N-representability conditions along a potential curve: starting from 6 electrons in 5 orbitals of the cation C[C+](O)F

We compare three geometries.
A. The cation C₂H₄FO⁺ (SMILES C[C+](O)F, with its heavy atoms numbered from the left). Bond lengths in Å: C2–O 1.25; C2–F 1.30.
B. The cation C₂H₄FO⁺, with its C2–F bond stretched from 1.30 to 2.35 Å. Bond lengths in Å: C2–O 1.25.
C. The cation C₂H₄FO⁺, with its C2–F bond stretched from 1.30 to 2.85 Å. Bond lengths in Å: C2–O 1.25.

We keep 6 electrons in 5 localized RHF/cc-pVDZ orbitals, and freeze the other 26. Filled in the mean field: 1 = σ(C2–F), 2 = π(C2–O), 3 = p(F). Empty: 4 = π*(C2–O), 5 = σ*(C2–F).

H = Σ h_pq E_pq + ½ Σ (pq|rs)(E_pq E_rs − δ_qr E_ps), where E_pq = a_p†a_q + b_p†b_q, and a and b annihilate up and down electrons. Our bounds are for this finite model, defined by these rounded integrals, with h_pq = h_qp, (pq|rs) = (qp|rs) = (rs|pq) and all others zero. Repulsion integrals under 5 were replaced by their mean field. All energies are in millihartree. H leaves out the nuclear repulsion and the frozen electrons' energy, which change with the geometry, so only the gaps can be compared between geometries. Each integral is given at A/B/C.
h11 = −4558/−2901/−2659, h22 = −2729/−2454/−2387, h33 = −3762/−3193/−3061, h44 = −2575/−2016/−1911, h55 = −2907/−2547/−2446, h15 = 377/408/415, h23 = −26/−4/−1, h24 = −100/19/35, h34 = 197/36/11
(11|11) = 957/551/490, (11|22) = 317/248/237, (11|33) = 749/585/542, (11|44) = 485/324/308, (11|55) = 751/489/453, (22|22) = 681/678/680, (22|33) = 262/174/150, (22|44) = 455/465/463, (22|55) = 357/339/329, (33|33) = 846/910/917, (33|44) = 394/209/174, (33|55) = 602/455/434, (44|44) = 560/563/564, (44|55) = 517/429/404, (55|55) = 683/517/479
(13|13) = 75/27/24, (14|14) = 17/13/14, (15|15) = 188/207/225, (24|24) = 98/106/105, (25|25) = 6/6/6, (34|34) = 54/0/0, (35|35) = 29/17/17, (45|45) = 36/23/21
(11|15) = −137/−104/−94, (11|24) = 70/38/36, (11|34) = −64/−11/0, (22|15) = 49/90/103, (22|23) = −12/0/0, (22|24) = −122/−125/−126, (22|34) = 39/8/0, (33|15) = −183/−253/−274, (33|23) = −11/0/0, (33|24) = 48/17/12, (33|34) = −133/−30/−11, (44|15) = 69/137/154, (44|23) = 13/0/0, (44|24) = 47/45/46, (44|34) = 40/10/0, (55|15) = −36/9/5, (55|23) = 8/0/0, (55|24) = 70/44/35, (55|34) = −24/0/0
(12|14) = 5/5/5, (12|45) = 7/6/6, (13|25) = 8/0/0, (13|35) = −28/−21/−20, (13|45) = 30/0/0, (14|25) = 7/6/6, (14|35) = 15/0/0, (14|45) = 19/17/17, (15|23) = 14/0/0, (15|24) = 16/24/26, (15|34) = 78/15/6, (23|24) = 15/0/0, (23|34) = 9/0/0, (24|34) = 5/0/0, (25|45) = 11/7/6

We want one set of conditions that bounds the energy E of the lowest singlet well at all three geometries. Which are needed where? The variational 2-RDM (two-electron reduced density matrix) lower bound, or bootstrap, is a semidefinite program. Its unknowns are the one- and two-body moments (expectation values), and it minimizes ⟨H⟩ under conditions that the true state meets. The moments that it finds, the minimizer, need not be those of any state. They can be taken real, and averaged over spin rotations and the changes of orbitals' signs that leave H unchanged. We start with the sum rules ⟨N⟩ = 6, ⟨E_pq N⟩ = 6⟨E_pq⟩ and ⟨S²⟩ = 0, and with ⟨O†O⟩ ≥ 0 for every O that removes two electrons (the P condition), adds two (Q) or moves one (G). At each step we try further conditions, going on to larger ones, up to a limit, if none gains much. We shortlist them by their results, and from that list keep the cheapest that lowers the largest gap at least three quarters as much as the best.

For orbital 1, say, α1 = a1†a1, β1 = b1†b1, α1′ = 1 − α1, n1 = E11, m1 = 2 − n1, S1 is its spin, and z1, s1 and d1 project on zero, single and double occupation. Numbers are computed in floating point unless they are called proved. Proved bounds are rounded outwards. Unproved energies and gains can be off by 1 in their last digit, as we round them so that they add up. Working uses the printed numbers, an expectation value given without working uses the unrounded moments, and a 0 may be a small number rounded.

The upper bounds come from trial states. Their main configurations are given as the number of electrons in each orbital, with their weights rounded down.
At A, the lowest singlet eigenvector is at −14485.092, with 22200 98.0%, 20220 0.66%, 12111 0.44%, 02202 0.43%, 22110 0.15%, 22020 0.11%.
At B, the lowest singlet eigenvector is at −11072.520, with 22200 85.7%, 02202 11.6%, 12201 1.1%, 20220 0.78%, 11211 0.14%, 12111 0.13%.
At C, the lowest singlet eigenvector is at −10587.601, with 22200 76.4%, 02202 20.6%, 12201 1.6%, 20220 0.67%, 00222 0.19%, 11211 0.16%.

Step 1. P, Q and G leave gaps of 0.643, 1.182 and 1.400.

We look at A. We show a few of the moments, rounded, in units of 10⁻⁴. We mostly pick ones that differ a lot from the trial state's, or that a test below depends on.
moment | meaning | trial state | minimizer
m1m2 | holes in σ(C2–F) times holes in π(C2–O) | 3 | 19
m1n5 | holes in σ(C2–F) times electrons in σ*(C2–F) | 226 | 237
m2n5 | holes in π(C2–O) times electrons in σ*(C2–F) | 3 | 23
m3n5 | holes in p(F) times electrons in σ*(C2–F) | 57 | 64
n4n5 | electrons in π*(C2–O) times electrons in σ*(C2–F) | 51 | 73
E51² | a pair from σ(C2–F) to σ*(C2–F) | −1316 | −1351
E41E52 | electrons from σ(C2–F) to π*(C2–O) and from π(C2–O) to σ*(C2–F) | −67 | −241
Against the trial state, the minimizer changes the terms of H that move no electrons by +1.01. Among the others, it saves most on moving a pair from σ(C2–F) to σ*(C2–F) (−0.66), then two electrons from σ(C2–F) and π(C2–O) to π*(C2–O) and σ*(C2–F) (−0.25), then a pair from p(F) to π*(C2–O) (−0.22).

To find the numbered tests, we scan thousands of simple inequalities at the minimizer, and pick a few that it breaks, favouring short ones with a large estimated gain.

Erdahl's T1 condition is ⟨O†O + OO†⟩ ≥ 0 for any sum O of products of three annihilators. The three-body terms cancel.
(1) This tests the amplitude for moving an electron from π(C2–O) to p(F) with the T1 operators u = a1b3a5, v = a1a3b5 and w = b1a2a5, writing (u,v) for ⟨u†v + vu†⟩.
(u,u) = ⟨α1β3α5 + α1′β3′α5′⟩ = ⟨½ n5 + ¼ m1m3 − ¼ m1n5 − ¼ m3n5 − ⅓ S1·S3 + ⅓ S1·S5 − ⅓ S3·S5⟩ = ½(149) + ¼(47) − ¼(237) − ¼(64) − ⅓(−10) + ⅓(−31) − ⅓(8) ≈ 1.3
(v,v) = ⟨α1α3β5 + α1′α3′β5′⟩ = ⟨½ n5 + ¼ m1m3 − ¼ m1n5 − ¼ m3n5 + ⅓ S1·S3 − ⅓ S1·S5 − ⅓ S3·S5⟩ = ½(149) + ¼(47) − ¼(237) − ¼(64) + ⅓(−10) − ⅓(−31) − ⅓(8) ≈ 15.3
(w,w) = ⟨β1α2α5 + β1′α2′α5′⟩ = ⟨½ n5 + ¼ m1m2 − ¼ m1n5 − ¼ m2n5 − ⅓ S1·S2 − ⅓ S1·S5 + ⅓ S2·S5⟩ = ½(149) + ¼(19) − ¼(237) − ¼(23) − ⅓(0) − ⅓(−31) + ⅓(−1) = 24.25
(u,v) = ⟨−a3†b5†b3a5⟩ = ⟨⅔ S3·S5⟩ = ⅔(8) ≈ 5.3
(u,w) = ⟨−a1†b3†b1a2⟩ = ⟨⅙ E32m1 − ⅓ E31E12⟩ = ⅙(−8) − ⅓(11) = −5
(v,w) = 0
For O = 6u − 2v + w, (O,O) = 36(1.3) + 4(15.3) + 24.25 − 24(5.3) + 12(−5) − 4(0) ≈ −55, which is impossible. The trial state gives 9.9.

We look at B.
moment | meaning | trial state | minimizer
z2 | π(C2–O) empty | 89 | 98
m1m2 | holes in σ(C2–F) times holes in π(C2–O) | 58 | 145
m2n4 | holes in π(C2–O) times electrons in π*(C2–O) | 382 | 434
m2n5 | holes in π(C2–O) times electrons in σ*(C2–F) | 59 | 134
E42² | a pair from π(C2–O) to π*(C2–O) | −1866 | −1967
Against the trial state, the minimizer changes the terms of H that move no electrons by +1.76. Among the others, it saves most on moving a pair from π(C2–O) to π*(C2–O) (−1.06), then two electrons from σ(C2–F) and π(C2–O) to π*(C2–O) and σ*(C2–F) (−0.95), then a pair from σ(C2–F) to π*(C2–O) (−0.52).

(2) X = n4 − m2, the electrons in π(C2–O) and π*(C2–O) less 2, takes integer values, so X² ≥ X.
⟨X⟩ = ⟨n4 − m2⟩ = 249 − 226 = 23
⟨X²⟩ = ⟨m2 + n4 + 2 z2 + 2 d4 − 2 m2n4⟩ = 226 + 249 + 2(98) + 2(106) − 2(434) = 15
⟨½X(X − 1)⟩ = ½(15) − ½(23) = −4, which is impossible. The trial state gives 0.8. Mixing in 4/4.8 ≈ 83% of the trial state would repair it, so alone it can close at most that much of the gap.

We look at C.
moment | meaning | trial state | minimizer
m1m2 | holes in σ(C2–F) times holes in π(C2–O) | 107 | 200
m1n4 | holes in σ(C2–F) times electrons in π*(C2–O) | 110 | 200
m1n5 | holes in σ(C2–F) times electrons in σ*(C2–F) | 8553 | 8563
n4n5 | electrons in π*(C2–O) times electrons in σ*(C2–F) | 108 | 190
E42² | a pair from π(C2–O) to π*(C2–O) | −1862 | −1999
Against the trial state, the minimizer changes the terms of H that move no electrons by +2.44. Among the others, it saves most on moving a pair from π(C2–O) to π*(C2–O) (−1.43), then an electron from σ(C2–F) to σ*(C2–F) (−1.10), then two electrons from σ(C2–F) and π(C2–O) to π*(C2–O) and σ*(C2–F) (−0.96).

(3) An odd number of electrons in p(F) and σ*(C2–F) leaves a net spin. With Y = 2 m1 + m3 − n5 − 1 and T = S3 + S5, Y + 2Tz is odd, so its square is at least 1, and averaging over rotations gives 3Y² + 4T² ≥ 3.
⟨Y²⟩ = ⟨1 − m3 + 3 n5 + 8 z1 + 2 z3 + 2 d5 + 4 m1m3 − 4 m1n5 − 2 m3n5⟩ = 9794
⟨T²⟩ = ⟨¾ s3 + ¾ s5 + 2 S3·S5⟩ = 136
⟨3Y² + 4T² − 3⟩ = 3(9794) + 4(136) − 30000 = −74, which is impossible. The trial state gives 16.9. So alone it can close at most 74/90.9 ≈ 81% of the gap.

T2 is like T1, but for products of a creator followed by two annihilators.
(4) This tests the amplitude for moving two electrons from σ(C2–F) and π*(C2–O) to π(C2–O) and σ*(C2–F) with the T2 operators u = E54a2, v = E12a2 and w = E45a2.
(u,u) = ⟨n4 − ½ m2n4 + ½ m2n5 − ½ n4n5 − 2 S4·S5⟩ = 245 − ½(453) + ½(188) − ½(190) − 2(6) = 5.5
(v,v) = ⟨½ m1 + z2 − ½ m1m2⟩ = ½(4375) + 102 − ½(200) = 2189.5
(w,w) = ⟨n5 + ½ m2n4 − ½ m2n5 − ½ n4n5 − 2 S4·S5⟩ = 4376 + ½(453) − ½(188) − ½(190) − 2(6) = 4401.5
(u,v) = ⟨½ E21E54⟩ = ½(−593) = −296.5
(u,w) = ⟨E54²⟩ = 266
(v,w) = ⟨½ E12E54⟩ = ½(−5) = −2.5
For O = 20u + 3v − w, (O,O) = 400(5.5) + 9(2189.5) + 4401.5 + 120(−296.5) − 40(266) − 6(−2.5) = −19898, which is impossible. The trial state gives 10027. So alone it can close at most 19898/29925 ≈ 66% of the gap.

Braces limit O to some orbitals. Three sets in braces give the orbitals for each of O's three factors. Doublet or quartet limits O to that spin.
A condition's cost is its number of Lagrange multipliers: one for an equation or inequality, and r(r + 1)/2 for each spin block with r rows, which makes 1000 for P, Q and G. Its gain is the rise in the bound when we add it and solve again.
To search for good orbitals for a type of condition, we estimate the gains of many choices at one geometry, solve with up to three of the most promising, and list the best at that geometry. Other candidates may just take the orbitals of a numbered test. In all we solve with 22 conditions, and list 14.
condition | cost | gain at A | gain at B | gain at C | largest gap
(2) alone | 1 | 0.000 | 0.058 | 0.045 | 1.355
(3) alone | 1 | 0.000 | 0.000 | 0.021 | 1.379
(4) alone | 1 | 0.000 | 0.200 | 0.330 | 1.070
(1) with any coefficients | 6 | 0.020 | 0.000 | 0.000 | 1.400
(4) with any coefficients | 6 | 0.000 | 0.219 | 0.334 | 1.066
(2) for every choice of orbitals | 10 | 0.000 | 0.058 | 0.045 | 1.355
quartet T1 on {1,2,3,4} | 10 | 0.000 | 0.000 | 0.000 | 1.400
T1 on {1}{5}{2,3} | 13 | 0.032 | 0.000 | 0.000 | 1.400
T2 on {1,5}†{2}{2,4} | 24 | 0.000 | 0.398 | 0.360 | 1.040
(3) for every choice of orbitals | 30 | 0.000 | 0.066 | 0.044 | 1.356
T1 on {1,4,5} | 37 | 0.000 | 0.182 | 0.220 | 1.180
T2 on {1,5} | 39 | 0.000 | 0.007 | 0.000 | 1.400
T2 on {1,2} | 39 | 0.000 | 0.000 | 0.000 | 1.400
quartet T1 | 55 | 0.000 | 0.000 | 0.000 | 1.400
We keep (4) alone, and the gaps become 0.643, 0.982 and 1.070.

Step 2. The largest gap is at C.
moment | meaning | trial state | minimizer
m1m2 | holes in σ(C2–F) times holes in π(C2–O) | 107 | 260
m1n4 | holes in σ(C2–F) times electrons in π*(C2–O) | 110 | 267
m2n4 | holes in π(C2–O) times electrons in π*(C2–O) | 384 | 426
n4n5 | electrons in π*(C2–O) times electrons in σ*(C2–F) | 108 | 259
E51E42 | electrons from σ(C2–F) to σ*(C2–F) and from π(C2–O) to π*(C2–O) | −291 | −514

(5) An odd number of electrons in σ(C2–F), p(F), π*(C2–O) and σ*(C2–F) leaves a net spin. With Y = m1 + m3 + n4 − n5 − 1 and T = S1 + S3 + S4 + S5, Y + 2Tz is odd, so 3Y² + 4T² ≥ 3.
⟨Y²⟩ = ⟨1 − m1 − m3 − n4 + 3 n5 + 2 z1 + 2 z3 + 2 d4 + 2 d5 + 2 m1m3 + 2 m1n4 − 2 m1n5 + 2 m3n4 − 2 m3n5 − 2 n4n5⟩ = 9937
⟨T²⟩ = ⟨¾ s1 + ¾ s3 + ¾ s4 + ¾ s5 + 2 S1·S3 + 2 S1·S4 + 2 S1·S5 + 2 S3·S4 + 2 S3·S5 + 2 S4·S5⟩ = 30
⟨3Y² + 4T² − 3⟩ = 3(9937) + 4(30) − 30000 = −69, which is impossible. The trial state gives 12.9. So alone it can close at most 69/81.9 ≈ 84% of the gap.

(6) This tests the amplitude for moving a pair from π*(C2–O) to σ*(C2–F) with the T1 operators u = a2a4b4 and v = a2a5b5.
(u,u) = ⟨α2α4β4 + α2′α4′β4′⟩ = ⟨½ m2 + d4 − ½ m2n4⟩ = ½(228) + 96 − ½(426) = −3, which is already impossible
(v,v) = ⟨α2α5β5 + α2′α5′β5′⟩ = ⟨½ m2 + d5 − ½ m2n5⟩ = ½(228) + 2095 − ½(250) = 2084
(u,v) = ⟨a5†b5†b4a4⟩ = ⟨½ E54²⟩ = ½(172) = 86
For O = 20u − v, (O,O) = 400(−3) + 2084 − 40(86) = −2556, which is impossible. The trial state gives 1075. So alone it can close at most 2556/3631 ≈ 70% of the gap.

T2′ extends T2 by letting each of its two squares add its own single annihilators, on any of the same orbitals, to O.
We solve with 25 conditions, and list 12. From a long list like this one we also drop some at random, but never the best of all at that geometry.
condition | cost | gain at A | gain at B | gain at C | largest gap
(6) alone | 1 | 0.000 | 0.022 | 0.011 | 1.059
(5) alone | 1 | 0.000 | 0.000 | 0.015 | 1.055
T1 on {2}{4,5}{4,5} | 11 | 0.000 | 0.022 | 0.020 | 1.050
(5) for every choice of orbitals | 20 | 0.000 | 0.001 | 0.019 | 1.051
T2 on {1,5} | 39 | 0.000 | 0.004 | 0.000 | 1.070
T2 on {1,2} | 39 | 0.000 | 0.000 | 0.000 | 1.070
T2′ on {2,4} | 81 | 0.000 | 0.000 | 0.002 | 1.068
T2′ on {1,3}†{5}{1,3} | 115 | 0.004 | 0.000 | 0.000 | 1.070
T2′ on {1,5}†{4}{1,5} | 115 | 0.000 | 0.001 | 0.091 | 0.981
T2′ on {2,4}†{1,5}{1,5} | 139 | 0.020 | 0.284 | 0.195 | 0.875
T2 on {1,2,5}†{2}{1,4,5} | 216 | 0.053 | 0.198 | 0.241 | 0.829
T1 on {1,2,4,5} | 220 | 0.025 | 0.507 | 0.684 | 0.618
We keep T1 on {1,2,4,5}, and the gaps become 0.618, 0.475 and 0.386.

Step 3. The largest gap is at A.
moment | meaning | trial state | minimizer
m2n5 | holes in π(C2–O) times electrons in σ*(C2–F) | 3 | 24
m3n4 | holes in p(F) times electrons in π*(C2–O) | 112 | 127
n4n5 | electrons in π*(C2–O) times electrons in σ*(C2–F) | 51 | 73
E42² | a pair from π(C2–O) to π*(C2–O) | −1620 | −1637
E51² | a pair from σ(C2–F) to σ*(C2–F) | −1316 | −1353

(7) This tests the amplitude for moving a pair from π(C2–O) to π*(C2–O) with the T1 operators u = a3a4b4, v = b1a4a5 and w = a2b2a3.
(u,u) = ⟨α3α4β4 + α3′α4′β4′⟩ = ⟨½ m3 + d4 − ½ m3n4⟩ = ½(96) + 83 − ½(127) = 67.5
(v,v) = ⟨β1α4α5 + β1′α4′α5′⟩ = ⟨½ m1 − ¼ m1n4 − ¼ m1n5 + ¼ n4n5 − ⅓ S1·S4 − ⅓ S1·S5 + ⅓ S4·S5⟩ = ½(139) − ¼(60) − ¼(237) + ¼(73) − ⅓(7) − ⅓(−31) + ⅓(−10) ≈ 18.2
(w,w) = ⟨α2β2α3 + α2′β2′α3′⟩ = ⟨1 − m2 − ½ m3 + z2 + ½ m2m3⟩ = 10000 − 147 − ½(96) + 68 + ½(10) = 9878
(u,v) = ⟨−a5†b1†b4a3⟩ = ⟨−⅙ E13E54 − ⅓ E53E14⟩ = −⅙(−19) − ⅓(−13) = 7.5
(u,w) = ⟨a4†b4†b2a2⟩ = ⟨½ E42²⟩ = ½(−1637) = −818.5
(v,w) = 0
For O = 12u − 4v + w, (O,O) = 144(67.5) + 16(18.2) + 9878 − 96(7.5) + 24(−818.5) − 8(0) ≈ −475, which is impossible. The trial state gives 110. So alone it can close at most 475/585 ≈ 81% of the gap.

We can ask that a few orbitals have a positive reduced density matrix, with only the electron numbers and spins that the other orbitals can complete. Its higher moments are new unknowns, shared with any other condition on those orbitals.
We solve with 26 conditions, and list 12.
condition | cost | gain at A | gain at B | gain at C | largest gap
(7) alone | 1 | 0.048 | 0.000 | 0.000 | 0.570
T2 on {1,2} | 39 | 0.000 | 0.000 | 0.000 | 0.618
quartet T1 | 55 | 0.000 | 0.000 | 0.000 | 0.618
T2′ on {1,2} | 81 | 0.000 | 0.000 | 0.000 | 0.618
T1 on {1,3}{2,4}{2,4,5} | 157 | 0.056 | 0.001 | 0.007 | 0.562
T1 on {2,3,4,5} | 220 | 0.088 | 0.008 | 0.011 | 0.530
T1 on {1,3,4,5} | 220 | 0.054 | 0.078 | 0.027 | 0.564
density matrices of {1,2,3}, {1,3,5} and {2,3,4} | 273 | 0.274 | 0.031 | 0.025 | 0.444
T2′ on {2,4}†{1,2}{1,5} | 274 | 0.069 | 0.002 | 0.001 | 0.549
T2 on {1,4,5}†{2}{1,2,3,4} | 276 | 0.115 | 0.062 | 0.013 | 0.503
quartet T2 on {1,2,3,4,5}†{1,4,5}{3,4,5} | 465 | 0.408 | 0.051 | 0.036 | 0.424
T2′ on {2,3,4} | 606 | 0.075 | 0.001 | 0.000 | 0.543
We keep the density matrices of {1,2,3}, {1,3,5} and {2,3,4}, and the gaps become 0.344, 0.444 and 0.361.

Step 4. The largest gap is at B.
moment | meaning | trial state | minimizer
m1m2 | holes in σ(C2–F) times holes in π(C2–O) | 58 | 38
m1n4 | holes in σ(C2–F) times electrons in π*(C2–O) | 81 | 59
n4n5 | electrons in π*(C2–O) times electrons in σ*(C2–F) | 79 | 64
E51 | an electron from σ(C2–F) to σ*(C2–F) | 855 | 860
E51E42 | electrons from σ(C2–F) to σ*(C2–F) and from π(C2–O) to π*(C2–O) | −410 | −544

We solve with 21 conditions, and list 10.
condition | cost | gain at A | gain at B | gain at C | largest gap
T2 on {1,2} | 39 | 0.000 | 0.000 | 0.000 | 0.444
quartet T1 | 55 | 0.000 | 0.000 | 0.000 | 0.444
quartet T2 on {2,3,4}†{1,3,4,5}{2,3,4,5} | 465 | 0.160 | 0.092 | 0.024 | 0.352
T2′ on {3,4,5}†{1,5}{1,4,5} | 573 | 0.002 | 0.008 | 0.025 | 0.436
T2′ on {2,4,5} | 606 | 0.006 | 0.000 | 0.000 | 0.444
T2′ on {1,2,5} | 606 | 0.000 | 0.002 | 0.003 | 0.442
T2′ on {1,4,5}†{2,4,5}{2,4,5} | 675 | 0.000 | 0.043 | 0.009 | 0.401
T2 on {2,3,4}†{1,5}{2,3,4} | 837 | 0.159 | 0.093 | 0.025 | 0.351
all of T1 | 875 | 0.187 | 0.142 | 0.087 | 0.302
T2′ on {1,2,4,5} | 2928 | 0.088 | 0.224 | 0.305 | 0.256
We keep all of T1, and the gaps become 0.157, 0.302 and 0.274.

Step 5. The largest gap is at B.
moment | meaning | trial state | minimizer
m1m2 | holes in σ(C2–F) times holes in π(C2–O) | 58 | 34
m1n4 | holes in σ(C2–F) times electrons in π*(C2–O) | 81 | 56
n4n5 | electrons in π*(C2–O) times electrons in σ*(C2–F) | 79 | 56
E51 | an electron from σ(C2–F) to σ*(C2–F) | 855 | 854
E51E42 | electrons from σ(C2–F) to σ*(C2–F) and from π(C2–O) to π*(C2–O) | −410 | −512

We solve with 6 conditions, and list 4.
condition | cost | gain at A | gain at B | gain at C | largest gap
quartet T1 | 55 | 0.000 | 0.000 | 0.000 | 0.302
T2′ on {1,2,3} | 606 | 0.000 | 0.000 | 0.000 | 0.302
T2′ on {1,2,3,4,5}†{1,4,5}{2,4,5} | 3705 | 0.086 | 0.255 | 0.238 | 0.071
T2 on {1,3,4,5}†{1,4,5}{1,2,3,4,5} | 4236 | 0.023 | 0.090 | 0.069 | 0.212
We keep T2′ on {1,2,3,4,5}†{1,4,5}{2,4,5}, and the gaps become 0.071, 0.047 and 0.036.

The non-parallelity error, the largest gap less the smallest, has gone from 0.757 to 0.035. For comparison, P, Q and G would leave 0.175, 0.303 and 0.303 with all of T1 at a cost of 875, or 0.002, 0.011 and 0.015 with all of T2′ at a cost of 10455.

For the conditions that we kept, the Lagrange multipliers write H as a constant plus terms with nonnegative expectation values (a sum-of-squares certificate, too long to print). Rounding them and the trial states, checking in exact arithmetic and rounding the result outwards proves −14485.164 ≤ E(A) ≤ −14485.092, −11072.567 ≤ E(B) ≤ −11072.519 and −10587.638 ≤ E(C) ≤ −10587.601.
Evaluating the certificate in the trial state shows where the remaining gap at A is, rounded so as to add up: 0.004 in Q, 0.037 in G, 0.002 in the density matrices of {1,2,3}, {1,3,5} and {2,3,4}, 0.004 in all of T1 and 0.024 in T2′ on {1,2,3,4,5}†{1,4,5}{2,4,5}. The other conditions have under 0.001 each.